A ground-state bootstrap for a spin-½ chain with XXZ and YZY terms

Each site n ∈ ℤ has a spin ½, with Pauli matrices Xₙ, Yₙ, Zₙ, and

H = Σₙ [XₙXₙ₊₁Zₙ₊₂ + YₙZₙ₊₁Yₙ₊₂].

Without a trial state, bound ⟨YₙZₙ₊₁Yₙ₊₂⟩ and the energy per site, e, in every translation-invariant ground state.

Bounds are rounded outwards (lower ones down, upper ones up). Widths and percentages come from the printed bounds.

A ground state is stationary and no local operator A can lower its energy, so ⟨[H, A]⟩ = 0 and ⟨A†[H, A]⟩ ≥ 0. Here

[H, Xₙ] = 2i(Xₙ₋₂Xₙ₋₁Yₙ − Yₙ₋₂Zₙ₋₁Zₙ + Yₙ₋₁YₙYₙ₊₁ − ZₙZₙ₊₁Yₙ₊₂),
[H, Yₙ] = 2i(−Xₙ₋₂Xₙ₋₁Xₙ + Xₙ₋₁ZₙZₙ₊₁ − Yₙ₋₁XₙYₙ₊₁ + ZₙXₙ₊₁Zₙ₊₂),
[H, Zₙ] = 2i(Yₙ₋₂Zₙ₋₁Xₙ − Xₙ₋₁YₙZₙ₊₁ + XₙZₙ₊₁Yₙ₊₂ − YₙXₙ₊₁Zₙ₊₂).

A semidefinite program over locally translation-invariant density matrices on four spins gives only ⟨YₙZₙ₊₁Yₙ₊₂⟩ ≤ 1. Each line adds one equation, or the real part of one inequality, rescaled and with its strings translated to the origin. It was picked for its gain and brevity, from up to 12 violated ones tried at that step. Its value at the previous optimum and the program's new bound follow. Any last steps that gained almost nothing are left out.
- A = X₁: ⟨X₁X₂Z₃ + 3Y₁Z₂Y₃⟩ ≤ 0 (was 3.00), and now ⟨YₙZₙ₊₁Yₙ₊₂⟩ ≤ 0.230.

Starting afresh from e ≤ 1.225:
- A = Z₁Z₂: ⟨X₁X₂Z₃ + 2Y₁Z₂Y₃⟩ ≤ 0 (was 2.04), and now e ≤ 0.334.
- A = Y₁: ⟨3X₁X₂Z₃ + Y₁Z₂Y₃⟩ ≤ 0 (was 1.67), and now e ≤ 0.001.
No short condition was found that clearly improves ⟨YₙZₙ₊₁Yₙ₊₂⟩ ≥ −1.

The state may be averaged over complex conjugation and over the Pauli strings that commute with H and repeat every 24 spins, which settles many equations. With the remaining ones that fit the window (for single strings A within it), and the inequalities of all A on k adjacent spins, the bounds are as follows. Widths are those of e, relative to the estimate |e| ≈ 1.11852 from the trial state below.

spins | k | equations | ⟨YₙZₙ₊₁Yₙ₊₂⟩ | e | width / |e| | time
3 | 1 | 0 | −1 to 0.317 | −1.415 to 0.001 | 127% | 0.07 s
4 | 2 | 2 | −1 to 0.230 | −1.225 to 0.001 | 110% | 0.1 s
5 | 3 | 10 | −0.934 to −0.0008 | −1.150 to −0.467 | 61% | 0.6 s
6 | 3 | 44 | −0.934 to −0.001 | −1.143 to −0.467 | 60% | 7 s

A matrix-product state of bond dimension 32 has ⟨YₙZₙ₊₁Yₙ₊₂⟩ = −0.8932 and proves e ≤ −1.11852. On six spins:

conditions | ⟨YₙZₙ₊₁Yₙ₊₂⟩
equations only | −0.934 to 0.934
equations, k = 1 | −0.934 to 0.183
equations, k = 2 | −0.934 to 0.183
equations, k = 3 | −0.934 to −0.001
e ≤ −1.11852 only | −0.949 to −0.729
equations, k = 3, e ≤ −1.11852 | −0.904 to −0.812

The interval from commutators, of width 0.933, is 4.2 times wider than the one from the trial energy, of width 0.220. On six spins positivity alone gives e ≥ −1.143, and commutators add nothing to these digits. Without a trial state, the best bounds are −0.934 ≤ ⟨YₙZₙ₊₁Yₙ₊₂⟩ ≤ −0.001 and −1.143 ≤ e ≤ −0.467. They come from the first table's row for six spins. The programs' certificates are not printed.